Error bounds on the quadrupole moment Θ_zz of FBS

FBS is linear, in the order F–B–S along z. It has F–B = 1.28 Å and B–S = 1.62 Å. Ĥ is the Coulomb Hamiltonian of 16 electrons (14 more are frozen) in 11 orbitals: 6σ² 7σ² 8σ² 2π⁴ 9σ² 3π⁴ of Hartree–Fock (RHF) in cc-pVDZ, and the lowest 3 of the 4 virtual combinations closest to the STO-3G space. Its rounded integrals define a finite-basis problem, not the continuum one. Energies are in mEh, with totals counted from E(RHF) = −521.734 Eh. The Fock levels are 6σ −1709 (83% on F), 7σ −976 (69% on S), 8σ −851 (85% on F), 2π −758 (90% on F), 9σ −541 (77% on S), 3π −401 (79% on S), 4π 224 (73% on B) and 10σ 355 (59% on B). Percentages are uncertified weights of orbitals on atoms and, below, of vectors in excitations i → a of the RHF determinant (only the largest are listed).

ψ is the lowest of 2377 ¹A₁ states (in C₂v), and A is the quadrupole moment Θ_zz, ½Σq(3z² − r²) over all charges q, about the centre of nuclear charge (in ea₀²). Operators are projected on these states. Enclose ⟨A⟩ in ψ from the means E, a and standard deviations σ, Δ of Ĥ, A in trial states φ: the normalized Møller–Plesset wavefunctions through a given order. A sharp floor under the second level may be used. Bounds are rounded outwards. Widths are taken from the printed bounds; other table entries, intermediate steps and diagnostics use unrounded values.

As an exception, ratios quoted in the text come from the printed numbers. Bounds on sin θ are rounded up, and the worst-case cos θ down.

The one-electron matrix of A has the rounded eigenvalues −15.01, −10.65 (×2), −9.79, −7.1, −3.63 (×2), −1.56, 0.11, 0.17 (×2), and the nuclei and frozen electrons add 107.75. Filling the unrounded ones from either end with 8 pairs gives A₋ = −16.3 ≤ A ≤ A₊ = 57.3. Shell by shell, RHF gives 107.750 (nuclei and frozen electrons) − 2×9.663 (6σ) − 2×2.361 (7σ) − 2×11.422 (8σ) − 4×9.813 (2π) − 2×6.717 (9σ) − 4×2.319 (3π) ≈ −1.10. The determinant's Δ² = 4×2.47² (2π → 4π) + 2×2.85² (8σ → 10σ) + 2×2.37² (9σ → 10σ) + 4×1.51² (3π → 4π) + … ≈ 7.86², and its σ² = 302² is 25% 3π² → 4π², 17% 9σ 3π → 4π 10σ and 13% 8σ 2π → 4π 10σ. The second ¹A₁ level (92% 3π → 4π), rounded down, is β = 234. A verified Cholesky factorization of Ĥ − β plus a rank-one term proves that only ψ lies below it (this step needs the whole matrix, and is not timed below).

Write ψ = φ cos θ + χ sin θ, with χ ⊥ φ. Any admixture of levels above β adds to the spread of φ's energy, so (Temple, Eckart) tan θ ≤ σ/(β − E), which for order 1 is 136.9/(234 + 53.0): at worst, sin θ = 0.4306 and cos θ = 0.9025. If B ⪰ 0 has mean b in φ, Cauchy–Schwarz gives ⟨B⟩ ≥ ⟨ψ|B|φ⟩²/b ≥ (b cos θ − Δ sin θ)²/b for a positive bracket (Weinhold). Here a = −0.99 and Δ = 7.099. For B = A + 16.3 the bracket is 15.31×0.9025 − 7.099×0.4306 = 10.76, so ⟨A⟩ ≥ −16.3 + 10.76²/15.31 ≈ −8.8. For B = 57.3 − A the bracket is 58.29×0.9025 − 7.099×0.4306 = 49.55, so ⟨A⟩ ≤ 57.3 − 49.55²/58.29 ≈ 15.2.

The same steps for each trial state, with the milliseconds taken to find it, give:
φ | dimension | ms | E | σ | a | Δ | sin θ ≤ | lower | upper
RHF | 1 | <0.1 | 0.0 | 302 | −1.10 | 7.86 | 0.791 | −15.7 | 42.4
order 1 | 97 | 10 | −53.0 | 137 | −0.99 | 7.10 | 0.431 | −8.8 | 15.2
order 2 | 1281 | 19 | −60.1 | 84.3 | −0.41 | 7.15 | 0.276 | −5.2 | 7.7
order 3 | 2377 | 28 | −61.5 | 65.2 | −0.46 | 7.07 | 0.216 | −4.1 | 5.2
order 4 | 2377 | 37 | −61.9 | 57.3 | −0.35 | 7.11 | 0.191 | −3.5 | 4.4
order 6 | 2377 | 56 | −62.0 | 55.0 | −0.35 | 7.11 | 0.183 | −3.4 | 4.2
order 8 | 2377 | 69 | −62.0 | 59.1 | −0.35 | 7.11 | 0.196 | −3.6 | 4.6

Every interval contains the RHF value, −1.102, so the direction of the correlation shift is not decided. The sign of ⟨A⟩ is left open. The width at order 6 is 10 times 0.740, the distance from RHF's −1.102 to the uncertified true −0.362.

Diagonalization (uncertified) gives E₀ = −62.40 and ⟨A⟩ = −0.362, and locates the slack. For some of the trial states, the table compares the bound on sin θ that an exact E₀ would allow with the true value, and then shows what the error χ is made of and how much it changes ⟨A⟩:
φ | E − E₀ | Eckart's √((E − E₀)/(β − E₀)) | true sin θ | χ | unsigned cosine of χ and (A − a)φ | linear term, sin 2θ ⟨χ, Aφ⟩ | ⟨A⟩ − a
order 1 | 9.4 | 0.18 | 0.094 | 50% singles | 0.48 | 0.64 | 0.63
order 2 | 2.3 | 0.088 | 0.037 | 68% doubles | 0.086 | 0.046 | 0.052
order 3 | 0.92 | 0.056 | 0.019 | 34% triples | 0.33 | 0.091 | 0.095
order 4 | 0.53 | 0.043 | 0.011 | 38% doubles | 0.11 | −0.018 | −0.015
order 6 | 0.36 | 0.036 | 0.0073 | 30% quadruples | 0.16 | −0.016 | −0.015

At order 2, the bound on sin θ is 7.5 times the truth: it allows for an error only 296 above E₀, while the root-mean-square excitation is 2270. For order 2, (A − a)φ is 93% singles and χ mainly doubles, and taking the two as parallel overstates the linear term 12-fold.

With order 6's sin θ ≤ 0.183, other observables are bounded too:
observable | range | RHF | a | Δ | lower | upper
F–B midpoint density, the density of all electrons halfway between those nuclei (in a₀⁻³) | [0.001, 0.352] | 0.352 | 0.351 | 0.0169 | 0.333 | A₊
occupation of 4π, the number of electrons in that shell | [0, 4] | 0 | 0.08 | 0.367 | A₋ | 0.34

Varying F–B, with new orbitals, order 6 gives:
F–B | β − E | σ | sin θ ≤ | range | a | Δ | lower | upper
1.10 Å | 328 | 17.2 | 0.0525 | [−14.2, 50] | 0.7 | 6.59 | 0.0 | 1.6
1.28 Å | 296 | 55.0 | 0.183 | [−16.3, 57.3] | −0.3 | 7.11 | −3.4 | 4.2
1.50 Å | 275 | 138 | 0.448 | [−19.5, 67.1] | −1.5 | 7.97 | −10.8 | 18.5
1.70 Å | 262 | 199 | 0.605 | [−22.3, 76.9] | −2.2 | 8.92 | −16.8 | 35.0
2.00 Å | 254 | 209 | 0.635 | [−27, 94] | −3 | 10.3 | −21 | 46